Raising a lower bound with dressed operators: 11 electrons in 7 orbitals of NF⁻ at 3.70 Å

NF⁻, with its nuclei 3.70 Å apart along z. We keep 11 electrons in 7 localized ROHF/cc-pVTZ orbitals of the doublet, and freeze the other 6. Filled in the mean field: 1 = s(N), 2 = pz(F), 3 = py(F), 4 = px(F), 5 = px(N). Half filled: 6 = py(N). Empty: 7 = pz(N).

Let a_p and b_p remove an up and a down electron from orbital p, and E_pq = a_p†a_q + b_p†b_q. Then H = Σ h_pq E_pq + ½ Σ (pq|rs) (E_pq E_rs − δ_qr E_ps) is defined by these rounded integrals, with h_pq = h_qp and (pq|rs) = (qp|rs) = (rs|pq). Any others are set to zero. That can drop small repulsion integrals, apart from their mean field, which we add to h. With that and the rounding, this H is only a model of the active space. Energies are in millihartree.
h11 = −4148, h22 = −4620, h33 = −4614, h44 = −4614, h55 = −3617, h66 = −3667, h77 = −3736, h12 = 4, h17 = −90, h27 = −59, h36 = 9, h45 = −1
(11|11) = 688, (11|22) = 145, (11|33) = 141, (11|44) = 141, (11|55) = 656, (11|66) = 670, (11|77) = 680, (22|22) = 830, (22|33) = 752, (22|44) = 752, (22|55) = 144, (22|66) = 144, (22|77) = 151, (33|33) = 837, (33|44) = 755, (33|55) = 140, (33|66) = 140, (33|77) = 147, (44|44) = 837, (44|55) = 140, (44|66) = 140, (44|77) = 147, (55|55) = 673, (55|66) = 619, (55|77) = 630, (66|66) = 704, (66|77) = 643, (77|77) = 727
(15|15) = 134, (16|16) = 137, (17|17) = 138, (23|23) = 40, (24|24) = 40, (27|27) = 2, (34|34) = 41, (56|56) = 34, (57|57) = 35, (67|67) = 36
(11|17) = −3, (11|27) = −18, (11|36) = 2, (22|17) = 16, (22|27) = 32, (22|36) = −3, (33|17) = 15, (33|27) = 28, (33|36) = −3, (44|17) = 15, (44|27) = 28, (44|36) = −3, (55|27) = −17, (66|27) = −17, (66|36) = 2, (77|17) = 6, (77|27) = −20
(12|17) = −5, (23|37) = 2, (24|47) = 2

E₀ is the lowest energy of this finite-basis H for 11 electrons with total spin 1/2. ⟨H⟩ is linear in the moments γ_pq = ⟨E_pq⟩ and Γ(pq|rs) = ⟨E_pq E_rs⟩ − δ_qr γ_ps, the spin-free one- and two-electron reduced density matrices (RDMs). As H is real, we can take the state to be real, with γ_pq = γ_qp and Γ(pq|rs) = Γ(rs|pq) = Γ(qp|sr). Minimizing ⟨H⟩ over all values of the moments that meet a chosen set of necessary conditions is a semidefinite program, and gives a lower bound (the variational 2-RDM method, or bootstrap).

Our operators are the excitations E_pq, the triplet excitations M_pq = √6 b_p†a_q, the singlet pairs S_pq = b_q a_p + b_p a_q, the triplet pairs T_pq = √6 a_q a_p, the hole pairs S† and T†, and c_p = √2 a_p and c†. The square roots only clear fractions. Averaging a state over all directions of its spin leaves γ and Γ unchanged, so we always do so, for trial states too. Then γ and Γ determine the averages of our operators' products. Normal ordering gives
⟨E_pq†E_rs⟩ = δ_pr γ_qs + Γ(qp|rs)
⟨S_pq†S_rs⟩ = Γ(pr|qs) + Γ(ps|qr)
⟨T_pq†T_rs⟩ = Γ(pr|qs) − Γ(ps|qr)
For holes, add 2δ_pq w_rs + 2δ_rs w_pq − δ_ps w_rq − δ_rq w_ps to each Γ(pq|rs), where w = δ − γ.

The N-representability conditions that we impose are:
- Sum rules, two for the number of electrons and one for the total spin: Σ γ_pp = 11, Σ_r Γ(pq|rr) = 10γ_pq and Σ Γ(pq|qp) = −40.
- Box bounds: 0 ≤ γ_pp ≤ 2, 0 ≤ Γ(pp|qq) ≤ 4, and any other γ is within ±1 and Γ within ±2.
- ⟨A†A⟩ ≥ 0 for each single operator A above.
- The square O†O has ⟨O†O⟩ ≥ 0 for every real combination O of the operators in a chosen basis, so that their moment matrix ⟨A†B⟩ is positive semidefinite. It has a block for each type of operator, and the constant 1 counts as type E. Complete blocks give the P (S, T), Q (S†, T†) and G (E, M) conditions.

This H is small enough to diagonalize, so we do that first. To make a trial state, we take the main kets of the exact lowest state, and optimize and round their amplitudes. This trial state, which we don't normalize, gives an upper bound. In its kets, pq creates the singlet pair a_p†b_q† + a_q†b_p†, pp creates a_p†b_p†, and a lone p creates a_p†.
ψ = 100|11 22 33 44 55 6⟩ − 46|11 22 33 44 77 6⟩ − 7|22 33 44 55 77 6⟩
Its energy is U ≈ −25244.721, and its correlation energy, counted from its first ket, is 26. The orbitals hold 1.99, 2.00, 2.00, 2.00, 1.65, 1.00 and 0.36 electrons. By the gap we mean U minus the lower bound, and by a gain or loss a rise or fall of the lower bound. We also solve with complete blocks beforehand, and use that bound and E₀ to judge our progress and decide when to stop.

We start with the operators that act only within orbitals {1, 7}, {2, 3}, {4} or {5, 6}:
Complete blocks: c, c†
Block E: 1, E11, E17, E22, E23, E32, E33, E44, E55, E56, E65, E66, E71, E77
Block M: M11, M17, M22, M23, M32, M33, M44, M55, M56, M65, M66, M71, M77
Block S: S11, S17, S22, S23, S33, S44, S55, S56, S66, S77
Block S†: S11†, S17†, S22†, S23†, S33†, S44†, S55†, S56†, S66†, S77†
Block T: T17, T23, T56
Block T†: T17†, T23†, T56†
The bound is then −26029.

The solver's cost grows with the size of the moment matrix, so here we add dressed operators: fixed combinations of up to 5 terms, each of which takes only one row. To find candidates, we take the matrix that each block would have if it were complete, as 1 − θ times its value at the minimizer plus θ times its value in ψ. We search it for small submatrices with a negative eigenvalue, and round the lowest eigenvectors of the most promising. There are three ways to use each: imposing only its own square, adding it to the basis as one operator, so that it can mix with the others in its block, and adding each of its terms separately. Each way includes the one before. At each step we try each candidate as one operator, and keep the one that gains most. Afterwards we compare the three ways for the winner and a random sample of the others. Choices are made before rounding, and ties or very near ties are broken arbitrarily. Gains, losses and computed bounds follow from the rounded gaps, so a very small gain or loss shows as zero. Moments, matrix entries, weights and other diagnostics are each rounded from unrounded values, so they can disagree in the last digits, or show as zero when small. Numbers are computed in floating point unless they are called proved. Proved bounds are rounded outwards, and the windows between them come from the printed numbers, as do percentages. By the minimizer we mean the optimal moments, taken near their analytic centre if they aren't unique.

The dual solution is a certificate: it writes ⟨H⟩ as the bound plus nonnegative terms, such as weighted squares. A term's slack is its value in ψ, so the slacks add up to the gap and show where the bound, or ψ, falls short. In a tight certificate, an operator's square can therefore have a large weight only if the operator nearly annihilates ψ. A certificate's split into squares isn't unique, so squares that we quote in different places can come from different splits.

Step 1. The gap is 784. We try 21 candidates, and show 6.
Slack in each block or other part of the certificate, leaving out any that rounds to zero: box bounds 779, c† 5.
The off-diagonal moments that lower the minimizer's energy most, relative to ψ, are Γ(22|27) = −2 (0.00 in ψ; coefficient 64 in ⟨H⟩, counting every term with this moment), Γ(27|33) = −2 (0.00 in ψ; coefficient 56 in ⟨H⟩), Γ(27|44) = −2 (0.00 in ψ; coefficient 56 in ⟨H⟩) and Γ(27|77) = 2 (0.00 in ψ; coefficient −40 in ⟨H⟩).
The minimizer has Γ(27|66) = 2 (0.00 in ψ; coefficient −34 in ⟨H⟩) and Γ(36|77) = −1.24 (0.00 in ψ; coefficient 0 in ⟨H⟩). For A = T67, B = T37 and C = T26,
⟨A†A⟩ = Γ(66|77) − Γ(67|76) = 0.61
⟨A†B⟩ = Γ(36|77) − Γ(37|76) = −1.24, ⟨B†B⟩ = Γ(33|77) − Γ(37|73) = 0.91
⟨A†C⟩ = Γ(26|67) − Γ(27|66) = −2, ⟨B†C⟩ = Γ(23|67) − Γ(27|63) = 0, ⟨C†C⟩ = Γ(22|66) − Γ(26|62) = 2.96
So O = A + 0.6B + 0.5C has ⟨O†O⟩ = −1.8, against 1.7 in ψ.
θ | O | ⟨O†O⟩ | in ψ | gain from its square | as one operator | as separate terms
0 | E27 − 0.7 E11 + 0.7 E44 | −5.5 | 0.01 | 181 | 658 | 658
0 | S27 − 0.6 S77 − 0.4 S11 + 0.4 S22 + 0.4 S33 | −12 | 2.4 | 49 | 179 | 179
0 | S27 − 0.8 S77 + 0.5 S22 | −8.7 | 1.8 | 106 | 179 | 179
0 | S27† − 0.5 S11† + 0.5 S22† + 0.5 S33† + 0.5 S44† | −16 | <0.1 | 33 | 234 | 234
0 | T67 + 0.6 T37 + 0.5 T26 | −1.8 | 1.7 | 0 | 0 | 0
0.7 | T57 + 0.1 T25 | −0.24 | 0.074 | 0 | 0 | 0
We keep E27 − 0.7 E11 + 0.7 E44. To see why E11 and E44 go together, note that E11|11 22 33 44 55 6⟩ = E44|11 22 33 44 55 6⟩. So this ket of ψ is annihilated by E11 − E44. Its square averages to 0.016 in ψ, against 4.0 for E11 alone.

Step 2. The gap is 125.6. We try 19 candidates, and show 5.
Off the diagonal, the energy is lowered most by Γ(12|17) = 2 (0.00 in ψ; coefficient −10 in ⟨H⟩), Γ(12|71) = 2 (0.00 in ψ; coefficient −10 in ⟨H⟩), Γ(22|36) = 2 (0.00 in ψ; coefficient −6 in ⟨H⟩) and Γ(33|36) = 2 (0.00 in ψ; coefficient −6 in ⟨H⟩).
The minimizer has Γ(12|17) = 2 (0.00 in ψ; coefficient −10 in ⟨H⟩) and Γ(23|73) = −2 (0.00 in ψ; coefficient 4 in ⟨H⟩). For A = S27†, B = S11†, C = S33† and D = S44†,
⟨A†A⟩ = 2 − γ22 − γ77 + Γ(22|77) + Γ(27|72) = 0.01
⟨A†B⟩ = 2Γ(12|17) = 4, ⟨B†B⟩ = 4 − 4γ11 + 2Γ(11|11) = 0.02
⟨A†C⟩ = 2Γ(23|73) = −4, ⟨B†C⟩ = 2Γ(13|13) = 0, ⟨C†C⟩ = 4 − 4γ33 + 2Γ(33|33) = 0
⟨A†D⟩ = 2Γ(24|74) = −4, ⟨B†D⟩ = 2Γ(14|14) = 0, ⟨C†D⟩ = 2Γ(34|34) = 0, ⟨D†D⟩ = 4 − 4γ44 + 2Γ(44|44) = 0
So O = A − 0.6B + 0.6C + 0.6D has ⟨O†O⟩ = −14, against less than 0.1 in ψ.
θ | O | ⟨O†O⟩ | in ψ | gain from its square | as one operator | as separate terms
0 | E36 + 0.7 E11 − 0.7 E44 | −5.6 | 0.01 | 18.4 | 52.6 | 52.6
0.7 | E36 − 0.9 E44 + 0.7 E66 + 0.6 E11 + 0.6 E63 | −14 | 0.4 | 26.3 | 52.2 | 52.6
0.7 | M33 + M36 + 0.5 M63 − 0.5 M66 | −26 | 1.5 | 17.2 | 18.8 | 20.3
0 | S27† − 0.6 S11† + 0.6 S33† + 0.6 S44† | −14 | <0.1 | 24.0 | 36.1 | 36.1
0 | T67 + 0.9 T37 | −0.77 | 1.4 | 0.0 | 0.0 | 0.0
We keep E36 + 0.7 E11 − 0.7 E44. Since E36 puts an electron into the nearly full py(F), it nearly annihilates ψ, and its square averages to about 0 there.

Step 3. The gap is 73.0. We try 18 candidates, and show 5.
Slack by part: box bounds 72, single operators 1.
Off the diagonal, the energy is lowered most by Γ(12|17) = 2 (0.00 in ψ; coefficient −10 in ⟨H⟩), Γ(12|71) = 2 (0.00 in ψ; coefficient −10 in ⟨H⟩), Γ(23|37) = −2 (0.00 in ψ; coefficient 4 in ⟨H⟩) and Γ(23|73) = −2 (0.00 in ψ; coefficient 4 in ⟨H⟩).
The minimizer has Γ(12|17) = 2 (0.00 in ψ; coefficient −10 in ⟨H⟩) and Γ(12|71) = 2 (0.00 in ψ; coefficient −10 in ⟨H⟩). For A = E17, B = E12, C = E21 and D = E71,
⟨A†A⟩ = γ77 + Γ(17|71) = 0.01
⟨A†B⟩ = γ27 + Γ(12|71) = 2.05, ⟨B†B⟩ = γ22 + Γ(12|21) = 0.01
⟨A†C⟩ = Γ(12|17) = 2, ⟨B†C⟩ = Γ(12|12) = 0.00, ⟨C†C⟩ = γ11 + Γ(12|21) = 0.00
⟨A†D⟩ = Γ(17|17) = −0.13, ⟨B†D⟩ = Γ(12|17) = 2, ⟨C†D⟩ = Γ(12|71) = 2, ⟨D†D⟩ = γ11 + Γ(17|71) = 1.65
So O = A − 0.9B − 0.9C + 0.7D has ⟨O†O⟩ = −12, against 0.7 in ψ.
θ | O | ⟨O†O⟩ | in ψ | gain from its square | as one operator | as separate terms
0 | E17 − 0.9 E12 − 0.9 E21 + 0.7 E71 | −12 | 0.7 | 38.0 | 40.1 | 40.1
0.7 | E17 − 0.8 E12 − 0.8 E21 + 0.4 E71 | −8.9 | 0.18 | 39.3 | 40.1 | 40.1
0 | S27 − 0.4 S11 + 0.4 S33 + 0.4 S44 | −7.3 | 2.3 | 18.2 | 28.1 | 28.1
0.7 | S27 − 0.3 S11 + 0.3 S33 + 0.3 S44 | −5.8 | 1.4 | 19.0 | 28.1 | 28.1
0.7 | S27 − 0.3 S11 + 0.3 S44 | −3.7 | 1.1 | 12.2 | 28.1 | 28.1
We keep E17 − 0.9 E12 − 0.9 E21 + 0.7 E71. Since E21 puts an electron into the nearly full pz(F), it nearly annihilates ψ, and its square averages to about 0 there.

Step 4. The gap is 32.9. We try 15 candidates, and show 6.
Slack by part: box bounds 32.0, single operators 0.6, E 0.1, M 0.1, S 0.1.
Terms with most slack, taking at most one from each block: 4.0(2 + Γ(23|37)) has 8; 4.0(2 + Γ(23|73)) has 8; 4.0(2 + Γ(24|47)) has 8.
Off the diagonal, the energy is lowered most by Γ(23|37) = −2 (0.00 in ψ; coefficient 4 in ⟨H⟩), Γ(23|73) = −2 (0.00 in ψ; coefficient 4 in ⟨H⟩) and Γ(24|47) = −2 (0.00 in ψ; coefficient 4 in ⟨H⟩).
The minimizer has Γ(23|37) = −2 (0.00 in ψ; coefficient 4 in ⟨H⟩), Γ(23|73) = −2 (0.00 in ψ; coefficient 4 in ⟨H⟩), γ22 = 2.00, γ27 = −0.02, γ33 = 2, γ77 = 0.34, Γ(23|23) = 0, Γ(23|32) = −2.00 and Γ(37|73) = −0.34. For O = E37 + 0.7 E23 + 0.7 E32,
⟨O†O⟩ = [γ77 + Γ(37|73)] + 0.49[γ33 + Γ(23|32)] + 0.49[γ22 + Γ(23|32)] + 1.4Γ(23|73) + 1.4[γ27 + Γ(23|37)] + 0.98Γ(23|23) = 0.00 + 0.00 + 0.00 − 2.80 − 2.83 + 0.00 = −5.63, against 0 in ψ.
θ | O | ⟨O†O⟩ | in ψ | gain from its square | as one operator | as separate terms
0.7 | E37 + 0.8 E23 + 0.8 E32 + 0.4 E73 | −8.7 | 0.26 | 15.5 | 15.9 | 16.0
0 | E37 + 0.7 E23 + 0.7 E32 | −5.6 | 0 | 16.0 | 16.0 | 16.0
0 | E47 + 0.7 E24 + 0.7 E42 | −5.6 | 0 | 16.0 | 16.0 | 16.0
0.7 | M47 − 0.9 M24 − 0.3 M42 | −12 | 0 | 8.9 | 8.9 | 16.0
0 | M27 − 0.7 M33 − 0.7 M44 | −11 | 0 | 15.9 | 16.1 | 16.1
0 | S27† + S33† | −8.0 | 0 | 8.0 | 16.0 | 16.0
We keep M27 − 0.7 M33 − 0.7 M44.

Step 5. The gap is 16.83. We try 10 candidates, and show 4.
Slack by part: box bounds 16.0, single operators 0.6, M 0.1, S 0.1.
Terms with most slack: 4.0(2 + Γ(23|73)) has 8.0; 4.0(2 + Γ(24|74)) has 8.0.
Off the diagonal, the energy is lowered most by Γ(23|73) = −2 (0.00 in ψ; coefficient 4 in ⟨H⟩), Γ(24|74) = −2 (0.00 in ψ; coefficient 4 in ⟨H⟩) and Γ(67|76) = −0.34 (−0.18 in ψ; coefficient 36 in ⟨H⟩).
The minimizer has γ55 = 1.666 (1.652 in ψ) and γ45 = 0.0024 (0.0000 in ψ; coefficient −2 in ⟨H⟩). For A = T24† and B = T25†,
⟨A†A⟩ = 6 − 3γ22 − 3γ44 + Γ(22|44) − Γ(24|42) = 0
⟨A†B⟩ = −3γ45 + Γ(22|45) − Γ(24|52) = −0.0038, ⟨B†B⟩ = 6 − 3γ22 − 3γ55 + Γ(22|55) − Γ(25|52) = 0
So O = A + B has ⟨O†O⟩ = −0.0076, against 0 in ψ.
θ | O | ⟨O†O⟩ | in ψ | gain from its square | as one operator | as separate terms
0 | E24 + E47 | −4.0 | 0 | 8.00 | 8.00 | 8.00
0 | S27† + S33† | −8.0 | 0 | 8.00 | 16.02 | 16.02
0 | T15† − T25† + 0.9 T14† − 0.9 T24† | −0.018 | 0 | 0.00 | 0.00 | 0.00
0 | T24† + T25† | −0.0076 | 0 | 0.00 | 0.00 | 0.00
We keep S27† + S33†.

With 5 dressed operators, the bound is −25245.532 and the gap is 0.811. We stop here, because the gap meets our target of 1.120. We did try 15 more candidates, which would have gained up to 0.010, but we leave them out. The operators' squares alone would leave a gap of 517, and their separate terms (6 new operators) would leave 0.810.
For comparison, a greedy search with up to 5 plain operators picks these, with the gap after each: E27 → 125.6; E36 → 73.0; E12 → 34.3; S27† → 16.89; M27 → 0.811.

Completing every block, which gives all of P, Q and G, would leave a gap of 0.787. Adding the T1 and T2 conditions as well, ⟨O†O + OO†⟩ ≥ 0 for every cubic O, would leave 0.021.

The sum-of-squares certificate for the conditions that we chose, rounded to rational numbers and verified in exact arithmetic, proves E₀ ≥ −25245.532. These are some of its main squares:
weight | operator | slack
217 | S11† + 0.16 S66† + 0.15 S55† + 0.15 S77† + … | 0.04
82 | E27 − 0.61 E22 − 0.54 E55 + 3.85 + … | 0.02
77 | E36 + 0.07 E11 + 0.07 E66 − 0.27 + … | 0.001
17 | E17 − 0.77 E11 − 0.77 E55 + 3.57 + … | 0.003
5.4 | S77 + 0.58 S66 + 0.44 S55 + 0.05 S11 | 0.07
3.2 | S55† + 0.56 S66† + 0.44 S77† + 0.09 S27† + … | 0.003
Note that S11†|22 33 44 55 77 6⟩ = S77†|11 22 33 44 55 6⟩. These kets have amplitudes −7 and 100 in ψ, so they cancel in S11† + 0.07 S77†. Its square averages to 0 in ψ, against 0.016 for S11† alone.

With the trial state, we have proved −25245.532 ≤ E₀ ≤ −25244.721, a window of 0.811, or 3.1% of ψ's correlation energy. Our earlier diagonalization gave E₀ ≈ −25244.742, so the lower bound is off by 0.790 and the upper by 0.021.